Bosons with frustrated hopping on the kagome lattice at filling 1/2

Each site of the infinite kagome lattice (corner-sharing triangles) holds any number of bosons, n = b†b. A site has 4 neighbours.
H = Σ_⟨ij⟩ K_ij + Σ u_i, with K_ij = b_i†b_j + h.c. and u = 4n(n − 1).
Bound e, the lowest energy per site at mean density ⟨n⟩ = 1/2.

Bounds and percentage ranges are rounded outwards (lower ends down, upper ends up). Gaps and other percentages come from the printed numbers.

Anderson's bound writes H as a sum of overlapping cluster Hamiltonians h, each at least its lowest level. A chemical potential handles the density: replacing u by v = u + n shifts e by 0.5. Each h conserves N = Σ n, so small N can be diagonalized (levels at or near the minimum are rounded down, to certified floors). For the tail of large N, h is bounded by a sum of one-site floors, since ±K_ij ≤ n_i + n_j.
A bond has h = K₁₂ + ¼(v₁ + v₂). On |0, 2⟩, |1, 1⟩, |2, 0⟩ it is [5/2, √2, 0; √2, 1/2, √2; 0, √2, 5/2]. For N = 0…2 the lowest levels are 0, −0.7501, −0.736. For whole n the floor is n² − 1.75n ≥ n − 1.75 on each end, so h ≥ N − 3.5, which is at least −0.5 from N = 3 on. So e ≥ −0.5 + 2 × (−0.7501) ≥ −2.001.

For the star of bonds around a site, let h be 0.54u + 1.03n at the centre, plus the mean of 0.46u + 0.99n + 2K over its 4 neighbours. For N = 0…7 the lowest levels are 0, −0.435, −0.6113, −0.6112, −0.439, −0.06, 0.565, 1.407. For whole n the floor is 2.16n² − 3.13n ≥ 0.7n − 1.67 on the centre and 0.46n² − 0.7125n ≥ 0.7n − 0.985 on each of 4 tips, so h ≥ 0.7N − 5.61, which is at least −0.01 from N = 8 on. The stars add up to H with u replaced by u + 2.02n, so e ≥ −1.01 − 0.6113 ≥ −1.622.

Trial states bound e from above. The best Gutzwiller product of one-site states that was found has probabilities P(0), P(1), … ≈ 0.515, 0.471, 0.014, <0.001, … with |⟨b⟩| = 0.61; its phases are optimized over a 3-site cell. From its unrounded amplitudes, on-site energy 0.119 and hopping −0.747 give e ≤ −0.628. Products of clusters of 2 sites, holding 1/4 of the bonds, give −0.642. Those of 3 sites, holding 1/2 of the bonds, give −0.655.

In the table, a cluster's bonds first have equal weights within a class, each with its share of its ends. Then each u, n and bond gets its own weight. The chemical potential is optimized for every entry. Sectors up to the listed N are certified one by one. A star's rim is the bonds among its tips. Gaps from the reweighted bounds to −0.655 are relative to T = 0.761, the size of the hopping energy in the cluster product.
clusters | sites | N ≤ | states in the largest sector | e ≥ (equal) | e ≥ (reweighted) | gap | seconds
bonds | 2 | 24 | 25 | −2.001 | −2.001 | 177% | 0.1
pairs of adjacent bonds | 3 | 5 | 21 | −1.723 | −1.722 | 140% | 0.09
triangles | 3 | 5 | 21 | −0.791 | −0.791 | 18% | 0.05
stars | 5 | 8 | 495 | −1.623 | −1.622 | 127% | 0.7
stars with their rims | 5 | 8 | 495 | −0.791 | −0.768 | 15% | 0.8

Once averaged over the lattice's symmetries, a state has the same ⟨n⟩, ⟨u⟩ and ⟨K⟩ throughout each class, and reweighting exploits that. The optimum of the equally weighted stars with their rims has these uncertified averages:
part | averages | its best share of the class's u or K
α: 1 site of degree 4 | ⟨n⟩ = 0.47, ⟨u⟩ = 0.00 | 0.29
β: 4 sites of degree 2 | ⟨n⟩ = 0.52, ⟨u⟩ = 0.13 | 0.71
4 bonds α–β | ⟨K⟩ = −0.17 | 0.68
2 bonds β–β | ⟨K⟩ = −0.97 | 0.32
After reweighting, ⟨u⟩ = 0.08 on sites and ⟨K⟩ = −0.42 on bonds. Leaving the weights of n, of u or of the bonds unoptimized gives −0.773, −0.768 or −0.776. With all weights free, also making equivalent sites agree on every P(n) up to n = 4 adds nothing visible. At the reweighted optimum (−0.768) the 5-site cluster has N = 2 and 3 with weights 0.50 and 0.50, and P(n) ≈ 0.510, 0.481, 0.009, <0.001, … on a site of degree 4, against 0.513, 0.474, 0.013, <0.001, … in the cluster product. Thus −0.768 ≤ e ≤ −0.655, and the Gutzwiller bound is too high by 3.5% to 19% of T.

With the hopping scaled by s, using reweighted stars with their rims:
s | e ≥ | Gutzwiller e ≤ | its largest |⟨b⟩|
1/4 | −0.175 | −0.133 | 0.53
1/2 | −0.362 | −0.282 | 0.56
3/4 | −0.561 | −0.448 | 0.59
5/4 | −0.984 | −0.821 | 0.63
3/2 | −1.207 | −1.023 | 0.64
2 | −1.665 | −1.449 | 0.66
As e is concave in s, the true hopping energy at s = 1 is at least (−1.665 + 0.655)/1 = −1.01 and at most (−0.655 + 0.175)/0.75 = −0.64.